Two protons and two neutrons in the 0g9/2 shell with a Gaussian force: bounds on the lowest T = 0 level

Two protons and two neutrons occupy one j = 9/2 orbit, a finite basis of 20 states, as in the simplest model of ⁸⁴Mo on a ⁸⁰Zr core. In MeV,
H = −2 n₀ − 0.77 n₁ − 0.64 n₂ − 0.81 n₃ − 0.18 n₄ − 0.76 n₅ + 0.02 n₆ − 1.01 n₇ + 0.17 n₈ − 2.84 n₉,
where n_J counts the pairs of angular momentum J = 0, …, 9 (isospin 1 for even J, 0 for odd). The pair energies come, scaled and rounded, from an attraction ∝ exp(−r²/μ²) in even partial waves, and a repulsion half as strong in odd ones, with μ = 1 in units of the oscillator length. Bound E, the lowest of the 57 levels with isospin T = 0 and any total spin I.

Bounds are rounded outwards (lower ones down, upper ones up), and the certificate's collected terms down. Gaps and percentages come from the printed numbers.

⟨H⟩ depends only on the mean n_J ≥ 0, so minimizing it under any conditions that every state obeys bounds E from below. There are 4·3/2 = 6 pairs, so E ≥ 6·(−2.84) = −17.04. Written as a sum over pairs, T² fixes Y = n₀ + n₂ + n₄ + n₆ + n₈ at T(T + 1)/2 + 3·4·2/8 = 3. These sum rules give −14.52, at n₀ = 3 and n₉ = 3.

The square of the rank-k multipole operator (k = 1, …, 9) can't be negative. Recoupled into pairs, it is G_k = 4 + 2 Σ R_k(J) n_J ≥ 0, with R_k(J) = −10(−1)^J{9/2 9/2 J; 9/2 9/2 k} (a 6j symbol). The isovector one (k ≥ 1) is G′_k = 12 + 2 (Σ_(J even) − 3 Σ_(J odd)) R_k(J) n_J ≥ 0. The SO(5) quasi-spin Casimir gives n₀ = [(4 − v)(22 − v)/4 + t(t + 1)]/10 at seniority v and reduced isospin t. State counting allows (v, t) = (0, 0), (2, 1) and (4, 0), with n₀ = 11/5, 6/5 and 0, so n₀ ≤ 11/5.

Of these 19 inequalities the minimum violates six. Each step imposes the violated one that raises the bound most. Only the closest runners-up are named, and bounds come from the unrounded minima.
1. G₉ = 4 − (92378 n₀ − 75582 n₁ + 50388 n₂ − 27132 n₃ + 11628 n₄ − 3876 n₅ + 969 n₆ − 171 n₇ + 19 n₈ − n₉)/46189 is −2.00 there. Imposing G₉ ≥ 0 gives E ≥ −12.48, at n₀ ≈ 1.99, n₆ ≈ 1.01 and n₉ = 3. In its place, G′₁ (which was −8.7) would give −12.83, n₀ ≤ 11/5 would give −13.44 and G₅ (which was −1.7) would give −13.60.
2. G′₁ = 12 − (198 n₀ − 570 n₁ + 174 n₂ − 450 n₃ + 118 n₄ − 234 n₅ + 30 n₆ + 78 n₇ − 90 n₈ + 486 n₉)/99 is −7.01 there. Imposing G′₁ ≥ 0 gives E ≥ −12.18, at n₀ ≈ 2.62, n₁ ≈ 0.757, n₆ ≈ 0.385 and n₉ ≈ 2.24. In its place, G₇ (which was −0.55) would give −12.39.
3. G₅ = 4 − (858 n₀ + 338 n₁ − 247 n₂ − 387 n₃ − 17 n₄ + 339 n₅ + 104 n₆ − 376 n₇ + 204 n₈ − 36 n₉)/429 is −1.7 there. Imposing G₅ ≥ 0 gives E ≥ −11.66, at n₀ ≈ 2.124, n₁ ≈ 0.6931, n₂ ≈ 0.8757, n₃ ≈ 0.1186 and n₉ ≈ 2.188. In its place, n₀ ≤ 11/5 would give −11.78.
4. G₃ = 4 − (6006 n₀ + 4550 n₁ + 2093 n₂ − 555 n₃ − 2429 n₄ − 2709 n₅ − 1120 n₆ + 1568 n₇ + 2940 n₈ − 1764 n₉)/3003 is −0.60 there. Imposing G₃ ≥ 0 gives E ≥ −11.61, at n₀ ≈ 2.18, n₁ ≈ 0.527, n₂ ≈ 0.556, n₃ ≈ 0.291, n₄ ≈ 0.263 and n₉ ≈ 2.18.
Now all 19 hold. For a certificate, subtract the conditions with rounded multipliers, collect terms, and give all 6 pairs the lowest coefficient:
H ≥ H − 0.475 G₉ − 0.163 G′₁ − 0.301 G₅ − 0.0866 G₃ − 2.17 (Y − 3)
≥ 1.103 − 2.119 n₀ − 2.118 n₁ − 2.119 n₂ − 2.118 n₃ − 2.119 n₄ − 1.026 n₅ − 2.050 n₆ − 1.102 n₇ − 1.921 n₈ − 2.116 n₉
≥ 1.103 − 6·2.119 ≥ −11.62. The unrounded certificate, which isn't printed, proves the stronger −11.61.
Leaving out one group at a time, the linear program falls to −12.39 without the G′_k and to −11.78 without the odd-rank G_k, and can spare seniority or the even-rank G_k.

Trial states in this sector bound E from above. The one of seniority 0, with n_J ≈ 2.20, 0.16, 0.09, 0.38, 0.16, 0.60, 0.24, 0.82, 0.31, 1.04, gives E ≤ −9.09. The best T = 0 vector in 145 determinants (30 ms), with n_J ≈ 1.72, 0.55, 1.00, 0.34, 0.18, 0.14, 0.05, 0.13, 0.05, 1.85, gives E ≤ −10.27. The best vector's excess of 1.35 MeV over −11.62 comes from the certificate's terms (multiplier times value in the unrounded state), led by 0.163·2.49 for G′₁ (30%), 0.301·1.13 for G₅ (25%), 0.475·0.539 for G₉ (19%), 1.093·0.136 for n₅ (11%) and 1.017·0.129 for n₇ (10%).

For O of the form a†a†a† (T1) or a†a†a (T2), the three-body terms of O†O + OO† ≥ 0 cancel, which leaves 49 matrix conditions on the n_J, of size ≤ 10. Step 4 violates 16, above all T2 at rank 11/2 and isospin 1/2. That one implies −49 n₀ + 175 n₁ + 8 n₂ + 105 n₃ + 7 n₄ + 98 n₅ + 19 n₆ + 45 n₇ + 43 n₈ − 34 n₉ ≥ 0, where step 4 has −52, and this cut alone gives −10.97. With all 49, a minimum (uncertified) has n_J ≈ 1.75, 0.56, 1.03, 0.41, 0.16, 0.08, 0.00, 0.00, 0.07, 1.95.
conditions | E ≥ | gap | time
sum rules | −14.52 | 79% | <1 ms
linear program | −11.61 | 25% | 3 ms
+ T1 | −11.61 | 25% | 40 ms
+ T2 | −10.54 | 5.0% | 0.1 s
Gaps to the upper bound are shares of the 5.36 MeV of binding below −4.91, the mean energy of all T = 0 states. So −10.54 ≤ E ≤ −10.27 MeV, with the lower bound from the T2 row, whose own certificate isn't printed.

Adding ⟨H⟩ ≤ −10.27 and extremizing each n_J encloses its mean in the true lowest state.
J | linear program | + T1, T2
0 | 1.05 to 2.20 | 1.40 to 2.02
1 | 0.00 to 1.08 | 0.30 to 0.80
2 | 0.00 to 1.95 | 0.55 to 1.57
3 | 0.00 to 1.29 | 0.07 to 0.73
4 | 0.00 to 1.54 | 0.00 to 0.55
5 | 0.00 to 1.00 | 0.00 to 0.35
6 | 0.00 to 1.52 | 0.00 to 0.46
7 | 0.00 to 1.08 | 0.00 to 0.37
8 | 0.00 to 1.60 | 0.00 to 0.51
9 | 1.51 to 2.62 | 1.66 to 2.09
An average state of this isospin has n₀ = 1/15, so the lowest one has at least 21.0 times as many J = 0 pairs.